Beyond T2 with three-electron density matrices: singlet thioformaldehyde (H₂CS), (8e, 8o)

The model geometry, chosen for the singlet, is planar C2v, with these bond lengths in Å: C–S 1.61; each C–H 1.10. Angle: H1–C–H2 115°. H is the Coulomb Hamiltonian of 8 electrons in the 8 natural orbitals of a ¹A₁ CASSCF/cc-pVDZ solution, with 8 inner orbitals (5 a₁, 1 b₁, 2 b₂) kept full. This finite model is defined by its integrals in double precision, and its lower bounds say nothing about the continuum.

Orbitals (C2v labels; main atomic weights):
1 (a₁): σ(C–S, C–H); C 2s 48%, H 1s 38%
2 (b₂): σ(C–H); C 2p 55%, H 1s 44%
3 (a₁): σ(C–S); S 3p 45%, C 2p 43%
4 (b₁): π(C–S); S 3p 57%, C 2p 42%
5 (b₁): π*(C–S); C 2p 57%, S 3p 42%
6 (a₁): σ*(C–S); S 3p 38%, C 2s 29%
7 (a₁): σ*(C–H); H 1s 50%, C 2p 25%
8 (b₂): σ*(C–H); H 1s 52%, C 2p 37%

The determinant Φ with occupations |22220000⟩ lies at −436.5261 hartree. E is H's lowest singlet eigenvalue, in millihartree (mEh) from there, and −E will be called the correlation energy. How much of the gap that the two-electron conditions leave do the four three-electron conditions close, and which of them matter?

Energy bounds are rounded outwards (lower ones down, upper ones up). The gaps and percentages that follow come from the printed numbers, except the last sentence's shares, which are rounded to add up to 100%.

⟨H⟩ is linear in the one- and two-electron density matrices (the moments), so its minimum under conditions that every state obeys is a lower bound, here certified in interval arithmetic. The minimizing moments are called the optimum. With annihilators a, occupations n = a†a and their total N, ⟨B†B⟩ ≥ 0 for any linear combination B of monomials aa (D), a†a† (Q) or a†a (G). For aaa (T1) or a†aa (T2), the three-electron terms cancel in ⟨B†B + BB†⟩ ≥ 0. The moments are spin-invariant, and obey the sum rules ⟨X(N − 8)⟩ = ⟨XS_z⟩ = 0 for X = 1 or a†a.

Full CI (492 ¹A₁ functions) gives a state Ψ with the leading weights |22220000⟩ 0.926, |22202000⟩ 0.031, |22111100⟩ 0.0098, |11220011⟩ 0.0042, |20220002⟩ 0.0037, |22020200⟩ 0.0030. Ψ proves E ≤ −105.3219 and is numerically exact, so a lower bound's gap to that is its own slack. With two-electron moments alone:
conditions | E ≥ | gap | gap over −E | seconds
DQG | −120.48 | 15.1581 | 14% | 0.2
DQG+T1 | −109.15 | 3.8281 | 3.6% | 0.4
DQG+T1+T2 | −105.752 | 0.4301 | 0.41% | 2.3

T1 and T2 each ask only that a sum of two squares be positive. With three-electron moments as further unknowns, each square can be held positive alone: ⟨B†B⟩ ≥ 0 for B of type aaa (D3) and a†a†a† (Q3), which add up to T1, and a†aa (E3) and a†a†a (F3), which add up to T2. The sum rules, now also with X = a†a†aa, tie the 56 electron triples to the 28 pairs. The unknowns grow from 352 to 4,488, and the new conditions are matrices of these sizes, by spatial symmetry.
operators | a₁ | a₂ | b₁ | b₂
D3, Q3, spin 1/2 | 52 | 32 | 42 | 42
D3, Q3, spin 3/2 | 12 | 16 | 14 | 14
E3, F3, spin 1/2 | 160 | 96 | 128 | 128
E3, F3, spin 3/2 | 64 | 48 | 56 | 56

Each line below adds some of them to DQG+T1+T2. An eigenvalue is the least value of a condition's mean square over B with coefficients of norm 1, and the last column has those below −10⁻⁵ of the conditions left out, at the optimum found. That optimum is uncertified. Its three-electron moments do not enter ⟨H⟩ and need not be unique, so one violated inequality can sometimes be mended at no cost, even where the whole condition cannot.
added | E ≥ | gap over −E | share of the DQG+T1+T2 gap closed | seconds | eigenvalues
D3 and Q3 | −105.751 | 0.41% | 0.2% | 76 | E3 −0.0037, F3 −0.0037
E3 | −105.4633 | 0.13% | 67% | 71 | Q3 −0.00066, F3 −0.0010
F3 | −105.4683 | 0.14% | 66% | 66 | D3 −0.00090, Q3 −0.00001, E3 −0.0013
E3 and F3 | −105.3614 | 0.038% | 91% | 76 | Q3 −0.00001
all four | −105.3604 | 0.037% | 91% | 79 | –

With D3 and Q3, the optimum violates F3, for example on orbitals 2 [σ(C–H)], 4 [π(C–S)] and 5 [π*(C–S)]. Take B₁ = a†₂↑a†₅↑a₄↓ and B₂ = a†₂↑a†₄↑a₅↓.
rounded mean of | Ψ | optimum
B₁†B₁ = (1−n₂↑)n₄↓(1−n₅↑) = n₄↓ − n₂↑n₄↓ − n₄↓n₅↑ + n₂↑n₄↓n₅↑ | 0.01005 | 0.01036
B₂†B₂ = (1−n₂↑)(1−n₄↑)n₅↓ | 0.00047 | 0.00031
B₁†B₂ = −(1−n₂↑)a†₄↑a†₄↓a₅↓a₅↑ | 0.00203 | 0.00219
In the last column the cross term's size exceeds the Cauchy–Schwarz limit √(0.01036×0.00031) = 0.00179. For B = B₁ − 4B₂, ⟨B†B⟩ = 0.01036 + 16×0.00031 − 8×0.00219 = −0.00220, against 0.00133 in Ψ. T2 lets this pass, because the optimum's ⟨BB†⟩ is about 14, which makes up for it. Imposing this 2×2 block alone gains next to nothing.

With E3, the optimum violates F3, for example on orbitals 1 [σ(C–S, C–H)], 2 [σ(C–H)] and 8 [σ*(C–H)]. Take B₁ = a†₁↑a†₈↑a₈↓ and B₂ = a†₁↑a†₂↑a₂↓.
rounded mean of | Ψ | optimum
B₁†B₁ = (1−n₁↑)(1−n₈↑)n₈↓ = n₈↓ − n₁↑n₈↓ − n₈↑n₈↓ + n₁↑n₈↑n₈↓ | 0.00209 | 0.00210
B₂†B₂ = (1−n₁↑)(1−n₂↑)n₂↓ | 0.00023 | 0.00006
B₁†B₂ = (1−n₁↑)a†₂↑a†₈↓a₈↑a₂↓ | −0.00065 | −0.00065
In the last column the cross term's size exceeds the Cauchy–Schwarz limit √(0.00210×0.00006) = 0.00035. For B = B₁ + 3B₂, ⟨B†B⟩ = 0.00210 + 9×0.00006 − 6×0.00065 = −0.00126, against 0.00026 in Ψ. T2 lets this pass, because the optimum's ⟨BB†⟩ is about 0.017, which makes up for it. Imposing this 2×2 block alone gives E ≥ −105.4627, closing 0.4% of the gap of that rung.

With F3, the optimum violates E3, for example on orbitals 3 [σ(C–S)], 4 [π(C–S)], 5 [π*(C–S)], 6 [σ*(C–S)] and 7, 8 [σ*(C–H)]. Take B₁ = a†₈↓a₄↑a₃↑, B₂ = a†₈↓a₆↑a₅↑ and B₃ = a†₅↓a₈↑a₇↑.
rounded mean of | Ψ | optimum
B₁†B₁ = n₃↑n₄↑(1−n₈↓) = n₃↑n₄↑ − n₃↑n₄↑n₈↓ | 0.93945 | 0.93929
B₂†B₂ = n₅↑n₆↑(1−n₈↓) | 0.00210 | 0.00215
B₃†B₃ = (1−n₅↓)n₇↑n₈↑ | 0.00029 | 0.00036
B₁†B₂ = (1−n₈↓)a†₃↑a†₄↑a₆↑a₅↑ | 0.03779 | 0.03790
B₁†B₃ = a†₃↑a†₄↑a₈↓a†₅↓a₈↑a₇↑ = −a†₃↑a†₄↑a†₅↓a₈↓a₈↑a₇↑ | −0.00002 | 0.00009
B₂†B₃ = a†₅↑a†₆↑a₈↓a†₅↓a₈↑a₇↑ = a†₅↑a†₅↓a†₆↑a₈↓a₈↑a₇↑ | 0.00000 | −0.00080
For B = B₁ − 18B₂ − 21B₃, the last column gives ⟨B†B⟩ = 0.93929 + 324×0.00215 + 441×0.00036 − 36×0.03790 − 42×0.00009 − 756×0.00080 = −0.17833, against 0.38814 in Ψ. T2 lets this pass, because the optimum's ⟨BB†⟩ is about 20, which makes up for it. Imposing this 3×3 block alone gains next to nothing.

The optima can be compared with Ψ. In this selection, n with no arrow counts both spins, and S is an orbital's spin.
rounded mean of | Ψ | all four | DQG+T1+T2 | DQG
n₁ | 1.981 | 1.980 | 1.980 | 1.972
n₂ | 1.977 | 1.977 | 1.976 | 1.974
n₃ | 1.973 | 1.973 | 1.973 | 1.970
n₄ | 1.917 | 1.917 | 1.917 | 1.907
n₅ | 0.085 | 0.085 | 0.085 | 0.094
n₆ | 0.026 | 0.026 | 0.027 | 0.031
n₇ | 0.021 | 0.021 | 0.021 | 0.027
n₈ | 0.020 | 0.020 | 0.021 | 0.026
a†₅↑a†₅↓a₄↓a₄↑ | −0.176 | −0.176 | −0.176 | −0.180
a†₈↑a†₈↓a₂↓a₂↑ | −0.063 | −0.063 | −0.063 | −0.070
a†₆↑a†₆↓a₃↓a₃↑ | −0.057 | −0.057 | −0.058 | −0.068
S₄·S₅ | −0.009 | −0.009 | −0.008 | −0.007
S₃·S₆ | −0.007 | −0.007 | −0.007 | −0.009

So −105.3604 ≤ E ≤ −105.3219. The three-electron conditions divide the gap by about 0.4301/0.0385 = 11, for 34 times the run time. What is left is the sum of the certificate's squares in Ψ. In the one found, before rounding, F3 holds 49%, E3 holds 47% and the others 4%.